The order of 2 forms of C₄H₇B, by two-sided energy bounds

A. C₄H₇B is the planar all-trans zigzag BH₂–CH–CH–CH–CH₂, numbered 1 to 5 in that order. Its chain bonds lie in the yz plane at ±30° to +y, with the even atoms towards +z, and all its angles are 120°. It has B1–C2 = 1.54, C2–C3 = 1.37, C3–C4 = 1.46, C4–C5 = 1.35, B–H = 1.19 and C–H = 1.09 Å. Its state is the lowest ¹A′ in Cs, from π₁² π₂².
B. Divinylborane, C₄H₇B, is the planar all-trans zigzag CH₂–CH–BH–CH–CH₂, numbered 1 to 5 in that order. Its chain bonds lie in the yz plane at ±30° to +y, with the even atoms towards +z, and all its angles are 120°. Its bonds, and their symmetric copies, are C1–C2 = 1.35, C2–B3 = 1.55, C–H = 1.09 and B–H = 1.19 Å. Its state is the lowest ¹A₁ in C₂v, from π₁² π₂².

At each geometry Ĥ is the Coulomb Hamiltonian of 4 π electrons (32 more are frozen) in 5 orbitals: the highest occupied π orbitals of restricted Hartree–Fock in cc-pVDZ, and the virtual combinations that complete the STO-3G π space by largest overlap. Its rounded integrals define a finite-basis problem, not the continuum one. Bound the energy differences, in mEh, from k Lanczos steps on each Hartree–Fock (HF) determinant. Bounds are rounded outwards. Widths are taken from the printed bounds; other table entries, intermediate steps and diagnostics use unrounded values.

As exceptions, Ritz differences, bounds on differences and percentages based on them come from bounds that are already rounded. The percentage after “at least” is rounded down.

Count each spectrum from its own HF energy (−180.192 Eh for A), so that the first Lanczos element is a₁ = 0. Later diagonal elements are a_k, and off-diagonal ones b_k. β is the second level rounded down, proved by an untimed Cholesky factorization of the whole matrix with its lowest state lifted. Percentages are the largest uncertified weights of excitations.
form | HF energy | states | second level | β | largest part of b₁² | b₁ | a₂ | b₂
A | 0 | 50 | 74% π₂ → π₃ | 259 | 16% π₁ π₂ → π₃ π₅ | 187.57 | 749.81 | 282.96
B | −10.3707 | 28 | 58% π₁ → π₃ | 297 | 25% π₁ π₂ → π₃ π₄ | 190.06 | 744.21 | 257.33

The lowest Ritz value U is an upper bound, and Temple's U − σ²/(β − U) a lower one. Lehmann's, the best from the same moments, is the lowest level after adding the diagonal element that makes β an eigenvalue. Take k = 2. For B, U = 744.21/2 − √(744.21²/4 + 190.06²) ≈ −45.73, with the residual σ = 257.33×45.73/√(190.06² + 45.73²) = 60.20, so Temple gives −45.73 − 60.20²/342.73 ≈ −57. Lehmann's extra element is 297 + 257.33²/(744.21 − 297 + 190.06²/297) = 413.4, which gives −55.0. For A, U = 749.81/2 − √(749.81²/4 + 187.57²) ≈ −44.30, with the residual σ = 282.96×44.30/√(187.57² + 44.30²) = 65.04, so Temple gives −44.30 − 65.04²/303.30 ≈ −58.3. Lehmann's extra element is 259 + 282.96²/(749.81 − 259 + 187.57²/259) = 386.8, which gives −56.3.

To enclose the difference between A and B (uncertified, 10.69), start from that of the HF energies, add a bound on the first one's correlation energy, and subtract the opposite bound on the second's. The correlation energies shown use Lehmann's bound:
k | ms | correlation, B | correlation, A | Ritz difference (no bound) | Temple | Lehmann | width/difference
1 | 0.3 | [−121.7, 0] | [−135.9, 0] | 10.4 | [−125.6, 132.1] | [−125.6, 132.1] | 24
2 | 0.6 | [−55.0, −45.7] | [−56.3, −44.3] | 11.8 | [−2.3, 22.4] | [−0.3, 21.1] | 2.0
3 | 0.7 | [−49.8, −48.6] | [−49.7, −47.9] | 11.07 | [8.7, 12.6] | [9.2, 12.3] | 0.29
4 | 0.9 | [−49.29, −49.06] | [−49.00, −48.64] | 10.79 | [10.26, 11.12] | [10.43, 11.03] | 0.056
6 | 1 | [−49.181, −49.173] | [−48.869, −48.844] | 10.70 | [10.644, 10.712] | [10.674, 10.708] | 0.0032
8 | 2 | [−49.179, −49.178] | [−48.863, −48.861] | 10.69 | [10.683, 10.689] | [10.685, 10.689] | 0.00037

Against the uncertified −49.178 and −48.862, the printed upper bounds at k = 4 are off by 0.118 and 0.222, which cancel to 0.104 in their difference. In the enclosure they add, along with Lehmann's 0.112 and 0.138, to 0.59 before its own rounding. The first row to prove that A lies above B is k = 3. Correlation within this space raises the difference by at least 3.0%.

form | largest weights (uncertified) | correlation, k = 8 | above B | kJ/mol | CCSD(T), kJ/mol
A | 93% RHF and 1.4% π₂² → π₃² | [−48.863, −48.861] | [10.685, 10.689] | [28.05, 28.07] | 22.3
B | 93% RHF and 2.1% π₁ π₂ → π₃ π₄ | [−49.179, −49.178] | 0 | 0 | 0

The last column, uncertified, correlates the valence electrons in all of cc-pVDZ. It puts A 21% below the middle of its interval, an effect of the small space that the bounds do not cover.